Density-matrix bounds for the cyanate ion (NCO⁻) as the C–N bond stretches, (8e, 8o)

The model geometry is linear, with these bond lengths in Å: C–O 1.22; C–N 1.19. From there C–N is set to r = 1, 1.19, 1.4, 1.7, 2 and 2.4 Å, the pieces moving rigidly. At each point H is the Coulomb Hamiltonian of 8 electrons in the 8 natural orbitals of a ¹A₁ CASSCF/cc-pVDZ solution, with 7 inner orbitals (5 a₁, 1 b₁, 1 b₂) kept full. This finite model is defined by its integrals in double precision, and its lower bounds say nothing about the continuum.

Orbitals at 1.19 Å (C2v labels; main atomic weights):
1 (a₁): σ(C–O); O 2p 57%, C 2s 26%
2 (a₁): σ(C–N); N 2p 53%, C 2p 26%
3 (b₁), 4 (b₂): π(C–N); N 2p 65%, C 2p 31%
5 (b₁), 6 (b₂): π*(C–O, C–N); C 2p 51%, N 2p 35%
7 (a₁): σ*(C–O, C–N); C 2s 53%, N 2p 21%
8 (a₁): σ*(C–O, C–N); C 2p 43%, O 2p 18%, O 2s 12%, non-valence 12%

E(r) is H's lowest singlet eigenvalue, in millihartree (mEh) from −167.204 hartree. The correlation energy will mean its depth below the restricted Hartree–Fock solution of H that is reached from Φ, the closed-shell determinant of these orbitals with most weight in that state. How do the lower bounds hold up along this path, and do MP2 or coupled cluster fall below them?

Energy bounds are rounded outwards (lower ones down, upper ones up), and MP2, CCSD and CCSD(T) energies towards E. The bounds' gaps, and the percentages that follow, come from the printed numbers.

⟨H⟩ is linear in the one- and two-electron density matrices (the moments), so its minimum under conditions that every state obeys is a lower bound, here certified in interval arithmetic. The minimizing moments are called the optimum. With annihilators a, occupations n = a†a and their total N, ⟨B†B⟩ ≥ 0 for any linear combination B of monomials aa (D), a†a† (Q) or a†a (G). For aaa (T1) or a†aa (T2), the three-electron terms cancel in ⟨B†B + BB†⟩ ≥ 0. The moments are spin-invariant, and obey the sum rules ⟨X(N − 8)⟩ = ⟨XS_z⟩ = 0 for X = 1 or a†a.

Full CI gives the trial state Ψ (¹A₁), which is numerically exact, so the gaps below are the lower bounds' own slack.
r | natural occupations | weight of Φ | correlation energy | E ≤
1 Å | 1.99 1.99 1.97 1.97 0.03 0.03 0.02 0.01 | 0.96 | 102 | −12.158
1.19 Å | 1.99 1.98 1.95 1.95 0.05 0.05 0.02 0.01 | 0.94 | 126 | −126.500
1.4 Å | 1.99 1.96 1.93 1.93 0.07 0.07 0.04 0.01 | 0.91 | 153 | −79.419
1.7 Å | 1.99 1.92 1.89 1.89 0.11 0.11 0.08 0.01 | 0.86 | 172 | 38.90
2 Å | 1.99 1.90 1.86 1.86 0.13 0.13 0.11 0.01 | 0.82 | 146 | 130.99
2.4 Å | 1.99 1.93 1.82 1.82 0.20 0.12 0.12 0.01 | 0.80 | 104 | 201.94

Lower bounds, with each gap as a share of the correlation energy:
r | DQ | DQG | DQG+T1 | DQG+T1+T2
1 Å | −427 (407%) | −19.15 (6.9%) | −14.81 (2.6%) | −12.444 (0.28%)
1.19 Å | −707 (461%) | −135.73 (7.3%) | −130.52 (3.2%) | −127.095 (0.47%)
1.4 Å | −876 (521%) | −92.41 (8.5%) | −85.80 (4.2%) | −80.626 (0.79%)
1.7 Å | −1043 (629%) | 18.8 (12%) | 28.10 (6.3%) | 36.26 (1.5%)
2 Å | −1182 (899%) | 104.4 (18%) | 116.17 (10%) | 125.91 (3.5%)
2.4 Å | −1300 (1444%) | 168.0 (33%) | 185.56 (16%) | 193.32 (8.3%)
mean seconds | 0.09 | 0.2 | 0.4 | 2.3

Next is the DQG optimum, uncertified. An eigenvalue is the least value of a condition's mean square over B with coefficients of norm 1 (– if above −10⁻⁵). At 2.4 Å another singlet is so close that the optimum may resemble a mixture of states.
r | DQG gap | largest difference from Ψ's occupations | T1 eigenvalue | T2 eigenvalue | gap closed by T1
1 Å | 6.992 | 0.0030 | −0.0034 | −0.0041 | 62%
1.19 Å | 9.23 | 0.0055 | −0.0050 | −0.0065 | 56%
1.4 Å | 12.991 | 0.0095 | −0.0082 | −0.011 | 51%
1.7 Å | 20.1 | 0.019 | −0.014 | −0.018 | 46%
2 Å | 26.59 | 0.034 | −0.019 | −0.027 | 44%
2.4 Å | 33.94 | 0.11 | −0.032 | −0.036 | 52%

At 1.19 Å, Ψ has the leading weights |22220000⟩ 0.939, |22111100⟩ 0.015, |22022000⟩ 0.010 (digits are occupations of that point's natural orbitals, in order). The DQG optimum violates T2, for example on orbitals 1 [σ(C–O)], 3 [π(C–N)] and 7, 8 [σ*(C–O, C–N)]. Take B₁ = a†₃↓a₇↑a₁↑ and B₂ = a†₃↓a₈↑a₁↑ (braces are anticommutators).
rounded mean of | Ψ | DQG
{B₁†, B₁} = n₁↑(1−n₃↓)n₇↑ + (1−n₁↑)n₃↓(1−n₇↑) = n₃↓ − n₁↑n₃↓ + n₁↑n₇↑ − n₃↓n₇↑ | 0.0060 | 0.0048
{B₂†, B₂} = n₁↑(1−n₃↓)n₈↑ + (1−n₁↑)n₃↓(1−n₈↑) | 0.0029 | 0.0001
{B₁†, B₂} = [n₁↑(1−n₃↓) − (1−n₁↑)n₃↓]a†₇↑a₈↑ = (n₁↑ − n₃↓)a†₇↑a₈↑ | −0.0032 | −0.0029
In the last column the cross term's size exceeds the Cauchy–Schwarz limit √(0.0048×0.0001) = 0.0007. For B = B₁ + 2B₂, ⟨B†B + BB†⟩ = 0.0048 + 4×0.0001 − 4×0.0029 = −0.0064, against 0.0048 in Ψ. Alone, this 2×2 block gives E ≥ −135.68, closing 0.5% of the gap.

That optimum also violates T1, for example on orbitals 1 [σ(C–O)], 5 [π*(C–O, C–N)] and 7, 8 [σ*(C–O, C–N)]. Take B₁ = a₇↑a₅↓a₁↑ and B₂ = a₈↑a₅↓a₁↑.
rounded mean of | Ψ | DQG
{B₁†, B₁} = n₁↑n₅↓n₇↑ + (1−n₁↑)(1−n₅↓)(1−n₇↑) = 1 − n₁↑ − n₅↓ − n₇↑ + n₁↑n₅↓ + n₁↑n₇↑ + n₅↓n₇↑ | 0.0062 | 0.0048
{B₂†, B₂} = n₁↑n₅↓n₈↑ + (1−n₁↑)(1−n₅↓)(1−n₈↑) | 0.0030 | −0.0003
{B₁†, B₂} = [n₁↑n₅↓ − (1−n₁↑)(1−n₅↓)]a†₇↑a₈↑ = −(1 − n₁↑ − n₅↓)a†₇↑a₈↑ | −0.0032 | −0.0024
The last column's −0.0003 for B₂ is already impossible, and the cross term makes it worse. For B = B₁ + 2B₂, ⟨B†B + BB†⟩ = 0.0048 − 4×0.0003 − 4×0.0024 = −0.0060, against 0.0054 in Ψ. Alone, this 2×2 block gives E ≥ −135.69, closing 0.4% of the gap.

At 2.4 Å, where the DQG gap is largest in mEh, Ψ has the leading weights |22220000⟩ 0.795, |22202000⟩ 0.035, |22022000⟩ 0.035. The DQG optimum violates T2, for example on orbitals 2 [mixed σ], 3, 4 [π(C–N)] and 6, 7 [π*(C–O, C–N)]. Take B₁ = a†₆↓a₄↓a₂↑ and B₂ = a†₃↓a₇↓a₂↑.
rounded mean of | Ψ | DQG
{B₁†, B₁} = n₂↑n₄↓(1−n₆↓) + (1−n₂↑)(1−n₄↓)n₆↓ = n₆↓ + n₂↑n₄↓ − n₂↑n₆↓ − n₄↓n₆↓ | 0.858 | 0.821
{B₂†, B₂} = n₂↑(1−n₃↓)n₇↓ + (1−n₂↑)n₃↓(1−n₇↓) | 0.026 | −0.001
{B₁†, B₂} = −[n₂↑ + (1−n₂↑)]a†₃↓a†₄↓a₇↓a₆↓ = −a†₃↓a†₄↓a₇↓a₆↓ | −0.071 | −0.088
The last column's −0.001 for B₂ is already impossible, and the cross term makes it worse. For B = B₁ + 6B₂, ⟨B†B + BB†⟩ = 0.821 − 36×0.001 − 12×0.088 = −0.271, against 0.942 in Ψ. Alone, this 2×2 block gives E ≥ 168.3, closing 0.9% of the gap.

That optimum also violates T1, for example on orbitals 3, 4 [π(C–N)] and 5 [N 2pσ]. For B = a₅↓a₄↑a₃↑, {B†, B} = n₃↑n₄↑n₅↓ + (1−n₃↑)(1−n₄↑)(1−n₅↓) = 1 − n₃↑ − n₄↑ − n₅↓ + n₃↑n₄↑ + n₃↑n₅↓ + n₄↑n₅↓ has the mean 0.020 in Ψ, but −0.010 in that optimum. Alone, this inequality gains next to nothing.

MP2, CCSD (iterated from the CISD amplitudes) and CCSD(T) are floating-point values for the same H, on the restricted Hartree–Fock solution that Φ relaxes to. A ? means that the printed bounds do not decide. Unmarked values lie above E.
r | HOMO–LUMO gap (hartree) | MP2 | CCSD | CCSD(T)
1 Å | 1.13 | −0.8 | −11.63 | −11.77
1.19 Å | 0.88 | −117.7 | −125.17 | −125.55
1.4 Å | 0.70 | −75.9 | −76.1 | −77.48
1.7 Å | 0.54 | 59.0 | 47.3 | 40.37
2 Å | 0.46 | 184.3 | 143.2 | 129.35 ?
2.4 Å | 0.41 | 246.5 | 214.1 | 200.07 ?
None of the values shown falls below a lower bound.

One point's lower bound and another's upper bound enclose E(2.4 Å) − E(1.19 Å), which the trial energies put at 328.44.
conditions | at least | at most | width over that
DQG | 168.0 − (−126.500) = 294.5 | 201.94 − (−135.73) = 337.67 | 13%
DQG+T1 | 185.56 − (−126.500) = 312.06 | 201.94 − (−130.52) = 332.46 | 6.2%
DQG+T1+T2 | 193.32 − (−126.500) = 319.82 | 201.94 − (−127.095) = 329.035 | 2.8%
DQG proves that 1.19 Å is the lowest of these points in this orbital space, whereas DQ cannot rule out 1 Å, 1.4 Å, 1.7 Å, 2 Å or 2.4 Å.